A three-state model of the occupation of 6π in GeP⁻, bounded by hand

GeP⁻ has a bond of 2.08 Å, with z pointing from Ge to P. Take the Coulomb Hamiltonian Ĥ of 10 electrons (38 more are frozen) in 8 orbitals: 10σ² 11σ² 12σ² 5π⁴ of Hartree–Fock (RHF) in aug-cc-pVDZ, and the 3 virtual combinations closest to the STO-3G space. A is the occupation of 6π, the number of electrons in that shell.

Keep only the RHF determinant Φ and the normalized parts 5π² → 6π² of ĤΦ and 12σ 5π → 6π 13σ of ĤΦ. In that order, rounding defines a finite model. With rows separated by semicolons, the energy above Φ's, in 0.01 Eh, is
H = [0, 16, 14; 16, 71, 16; 14, 16, 95],
and A = 0.1B, with
B = [0, 0, 0; 0, 20, 0; 0, 0, 10].
Enclose ⟨B⟩ in the lowest eigenvector ψ of H, whose eigenvalue is E₀. Bounds are rounded outwards.

The bounds on s² and 2sΔ, and the second proof's energy U, are rounded up before they are used. Widths and the percentage come from the printed numbers.

Without its first row and column, H has Gershgorin discs that start at 71 − 16 = 55 and 95 − 16 = 79. By interlacing, its second eigenvalue is at least β = 55. The discs of B give 0 ≤ B ≤ 20. A trial vector with mean energy U and variance σ² is within an angle of ψ whose sine s obeys s² ≤ σ²/(σ² + (β − U)²). If B has mean b and variance Δ² in it, splitting ψ along and across it gives b − 2sΔ − s²(b − 0) ≤ ⟨B⟩ ≤ b + 2sΔ + s²(20 − b).

Φ itself has U = b = 0, σ² = 16² + 14² = 452 and Δ² = 0. So s² ≤ 452/(452 + 55²) ≈ 0.130, 2sΔ ≤ 0, and ⟨B⟩ lies in [0.0, 2.6].

First-order perturbation theory gives (1, −16/71, −14/95), and 20 times that rounds to v = (20, −5, −3). Then v·v = 434, Hv = (−122, −83, −85) and Bv = (0, −100, −30), so U = −1770/434 ≈ −4.0783, σ² = 28998/434 − U² ≈ 50.183, b = 590/434 ≈ 1.359 and Δ² = 10900/434 − b² ≈ 23.27. So s² ≤ 50.183/(50.183 + 59.078²) ≈ 0.0142, 2sΔ ≤ 1.15, and ⟨B⟩ lies in [0.1, 2.8].

Correcting each entry but the first by its residual over H_ii − U gives (20, −5 + 103.4/75.1, −3 + 97.2/99.1), and 5 times that rounds to v = (100, −18, −10). Then v·v = 10424, Hv = (−428, 162, 162) and Bv = (0, −360, −100), so U = −47336/10424 ≈ −4.54106, σ² = 235672/10424 − U² ≈ 1.9874, b = 7480/10424 ≈ 0.718 and Δ² = 139600/10424 − b² ≈ 12.88. So s² ≤ 1.9874/(1.9874 + 59.541²) ≈ 0.000561, 2sΔ ≤ 0.170, and ⟨B⟩ lies in [0.54, 0.90].

Correcting each entry but the first by its residual over H_ii − U gives (100, −18 − 80.3/75.5, −10 − 116.6/99.5), and 5 times that rounds to v = (500, −95, −56). Then v·v = 262161, Hv = (−2304, 359, 160) and Bv = (0, −1900, −560), so U = −1195065/262161 ≈ −4.5585156, σ² = 5462897/262161 − U² ≈ 0.057883, b = 211860/262161 ≈ 0.808 and Δ² = 3923600/262161 − b² ≈ 14.31. So s² ≤ 0.057883/(0.057883 + 59.559²) ≈ 1.64×10⁻⁵, 2sΔ ≤ 0.0307, and ⟨B⟩ lies in [0.777, 0.840].

A second proof needs no gap. If H + λB − L is positive, its mean in ψ gives λ⟨B⟩ ≥ L − E₀ ≥ L − U, with U = −4.55851 from the last v. Each L is just under the lowest eigenvalue of H + λB, found numerically, at the best of 12 round λ of each sign. For λ = 0.05 and L = −4.51978 that matrix is [4.51978, 16, 14; 16, 76.51978, 16; 14, 16, 100.01978]. Eliminating from the last row up, exactly but shown rounded, leaves [2.560168, 13.760443; 13.760443, 73.960286], and finally 2.560168 − 13.760443²/73.960286 ≈ 1×10⁻⁵. All pivots are positive, so ⟨B⟩ ≥ (−4.51978 + 4.55851)/0.05 = 0.7746.

For λ = −0.05 and L = −4.59916 that matrix is [4.59916, 16, 14; 16, 74.59916, 16; 14, 16, 99.09916]. Eliminating from the last row up, exactly but shown rounded, leaves [2.621343, 13.739638; 13.739638, 72.015889], and finally 2.621343 − 13.739638²/72.015889 ≈ 1×10⁻⁵. All pivots are positive, so ⟨B⟩ ≤ (−4.59916 + 4.55851)/(−0.05) = 0.813.

The second proof's interval is 1.6 times narrower than the first proof's best. Together they put ⟨B⟩ in [0.777, 0.813], and this model's ⟨A⟩ in [0.0777, 0.0813]. Diagonalization (uncertified) gives E₀ = −4.55904, a second eigenvalue of 63.9 against β = 55, and ⟨B⟩ = 0.794, of whose size the width is 4.5%. With all ¹A₁ states of these orbitals, ⟨A⟩ would be 0.12; the bounds cover neither the truncation nor the rounding.